A particle in a convex hexagon

The vertices are A(0, 0), B(3, 0), C(9, 1), D(7, 3), E(5, 4) and F(2, 4). Bound the lowest eigenvalue λ of the continuum −∇² with hard walls.

Bounds are rounded outwards (lower ones down, upper ones up), and mean energies are rounded up. Gaps and errors come from the printed bounds.

Each side has a linear function d that vanishes on it, and a point's distance from it is d/|∇d|.

side | function | length | value at (4, 2) | length/distance
AB | d₁ = y | 3 | 2 | 3/2
BC | d₂ = 6y + 3 − x | √37 | 11 | 37/11
CD | d₃ = 10 − x − y | 2√2 | 4 | 1
DE | d₄ = 13 − x − 2y | √5 | 5 | 1
EF | d₅ = 4 − y | 3 | 2 | 3/2
FA | d₆ = 2x − y | 2√5 | 6 | 5/3

The area is S = 24, the perimeter P = 21.619, and the last column adds up to Q = 10.030. As 2d₂ + 11d₅ + d₆ = 50, the inradius is R ≤ 50/(2√37 + 11 + √5) ≤ 1.969. With j = 2.4048255… the first zero of J₀, the classical inequalities for convex regions give:

name | inequality | bound
Hersch | λ ≥ (π/2R)² | 0.6364
Makai | λ ≥ (πP/4S)² | 0.5005
Faber–Krahn | λ ≥ πj²/S | 0.7570
Pólya–Szegő | λ ≤ j²Q/2S | 1.209
Pólya | λ ≤ (πP/2S)² | 2.003

Next, |∇ψ|² = (∂yψ)² + (∂xψ)². The longest chords in these directions are 4×(0, 1) (between F and (2, 0)) and (17/2)×(1, 0) (between C and (1/2, 1)). On a chord t×v, the squared derivative along v costs at least π²/t², so λ ≥ π²(1/16 + 4/289) ≥ 0.7534.

Barta's bound is the infimum of −∇²φ/φ for a positive φ. With φ = d₂ d₃^0.7 d₅^0.6 d₆^0.7 that ratio is

0.42/d₃² + 0.24/d₅² + 1.05/d₆² + 7/(d₂d₃) + 7.2/(d₂d₅) + 11.2/(d₂d₆) − 0.84/(d₃d₅) + 0.98/(d₃d₆) − 0.84/(d₅d₆).

Exact Bernstein coefficients on 15 triangles show it to be at least 0.593. At (3.8, 2.5), where d = (2.5, 14.2, 3.7, 4.2, 1.5, 5.1), it is 0.5944. This bound is below Faber–Krahn's.

Crouzeix–Raviart elements prove λ₂ ≥ 1.79, so Temple's bound is mean − variance/(1.79 − mean). The trial states are d₁d₂d₃d₄d₅d₆ times a polynomial. The mean energy and variance below belong to the polynomial that is best for Temple, and Rayleigh's upper bound has its own.

degree | terms | mean | variance | Temple | Rayleigh | gap/Rayleigh | time
0 | 1 | 1.205 | 1.61 | no bound | 1.205 | – | 7 ms
1 | 3 | 1.127 | 1.17 | no bound | 1.125 | – | 8 ms
2 | 6 | 1.081 | 0.871 | no bound | 1.035 | – | 10 ms
4 | 15 | 1.0822 | 0.666 | 0.141 | 1.005 | 86% | 20 ms
6 | 28 | 1.0698 | 0.5622 | 0.2891 | 0.9933 | 71% | 30 ms
8 | 45 | 1.0515 | 0.48513 | 0.3945 | 0.9891 | 60% | 40 ms

Lehmann–Goerisch with 886 quintic finite-element functions gives 0.9854624 ≤ λ ≤ 0.9854628. Measured from the latter, Temple's error at degree 8 is about 160 times Rayleigh's. At B, with 170.5°, ψ grows as r^1.06, but these polynomials as r².